Driven Jaynes–Cummings model with a Kerr term: lowest level of a sector

A doublet (σz = ±1, σ₊ = σ₋† = |↑⟩⟨↓|) couples to an untruncated oscillator a. In units of a's quantum,
H = a†a + 1.5σz + 0.02a†²a² + 0.8(aσ₊ + a†σ₋) + 0.5(σ₊ + σ₋).
Enclose the lowest energy E among the states that H connects to |0,↓⟩ (no quanta).

Bounds are rounded outwards (lower ones down, upper ones up). Gaps, misses and percentage errors come from the printed numbers.

aσ₊ annihilates |0,↓⟩, and σ₊ and a†σ₋ alternately generate |0,↓⟩, |0,↑⟩, |1,↓⟩, |1,↑⟩, |2,↓⟩, …. In this chain d(n) = ⟨n|H|n⟩ and β(n) = ⟨n−1|H|n⟩², counting sites from 0.
|j,↓⟩: d(2j) = 0.02j² + 0.98j − 1.5, β(2j) = 0.64j.
|j,↑⟩: d(2j+1) = 0.02j² + 0.98j + 1.5, β(2j+1) = 0.25.
Thus d = −1.5, 1.5, −0.5, 2.5, 0.54, 3.54, 1.62, 4.62, … and β = 0, 0.25, 0.64, 0.25, 1.28, 0.25, 1.92, 0.25, ….

For any weight q > 0, a link can lower the energy by at most qψ(n)² + (β/q)ψ(n−1)², by a completed square. So H ≥ diag R, with R(n) = d(n) − q(n) − β(n+1)/q(n+1) and q(0) = 0. The weights q(2j) = j and q(2j+1) = 2 give
R(2j) = 0.02j² + 0.98j − 1.5 − j − 0.125 = 0.02j² − 0.02j − 1.625,
R(2j+1) = 0.02j² + 0.98j + 1.5 − 2 − 0.64 = 0.02j² + 0.98j − 1.14.
So R = −1.625, −1.14, −1.625, −0.14, −1.585, … and E ≥ R(0) = −1.625.

Now keep sites 0 to 4 exact. For the tail, q(2j) = 0.8j and q(2j+1) = 2.5 give
R(2j) = 0.02j² + 0.98j − 1.5 − 0.8j − 0.1 = 0.02j² + 0.18j − 1.6,
R(2j+1) = 0.02j² + 0.98j + 1.5 − 2.5 − 0.8 = 0.02j² + 0.98j − 1.8.
Beyond site 4, R(n) ≥ R(6) = −0.88 ≥ x = −1.601, so there the pivots of H − x, eliminated inwards by p(n) = d(n) − x − β(n+1)/p(n+1), are at least q(n). From q(5) = 2.5, rounding down:
p(4): 2.141 − 0.25/2.5 → 2.041
p(3): 4.101 − 1.28/2.041 → 3.4738
p(2): 1.101 − 0.25/3.4738 → 1.029
p(1): 3.101 − 0.64/1.029 → 2.479
p(0): 0.101 − 0.25/2.479 → 0.0001
All are positive, so E ≥ −1.601. The state ψ = (100, −20, 16, −2, 1) has Σψ² = 10661 and Σdψ² = −15000 + 600 − 128 + 10 + 0.54 = −14517.46, and the links subtract 2(2000√0.25 + 320√0.64 + 32√0.25 + 2√1.28) ≥ 2548.5, so ⟨H⟩ ≤ (−14517.46 − 2548.5)/10661 ≤ −1.6007.

The coupling lowers the level by S = d(0) − E ≈ 0.101. Each row is a separate certificate, whose pivots keep more digits than the worked ones.
last site kept | lower (pivots) | upper (chain cut there) | gap/S | time
1 | −1.609 | −1.581 | 0.28 | 3 ms
2 | −1.6016 | −1.5993 | 0.023 | 3 ms
3 | −1.60095 | −1.60060 | 0.0035 | 4 ms
4 | −1.600855 | −1.600840 | 1.5e-4 | 3 ms
5 | −1.6008484 | −1.6008470 | 1.4e-5 | 3 ms
6 | −1.600847975 | −1.600847941 | 3.4e-7 | 3 ms

The bound −1.625 misses by 24% of S, of which 80% is ⟨R⟩ − R(0) and 20% the dropped squares. Uncertified, ⟨a†a⟩ ≈ 0.0238 and ⟨σz⟩ ≈ −0.923.

Second-order perturbation theory about site 0 gives −1.5 − 0.25/3 ≈ −1.5833, which is too high by 17% of S. Fourth order adds (0.25/3²)(0.25/3 − 0.64/1) ≈ −0.0155, and the sum, −1.5988, is too high by 2.0% of S.

With the couplings scaled by λ, new round weights, and the miss and S taken from each row's upper bound:
λ | bound from the least R | E | its miss/S
0.25 | −1.506250 | [−1.505270, −1.505269] | 19%
0.5 | −1.52500 | [−1.52184, −1.52183] | 15%
1.5 | −1.8750 | [−1.7854, −1.7853] | 31%
2 | −2.310 | [−2.138, −2.137] | 27%
3 | −4.31 | [−3.29, −3.28] | 58%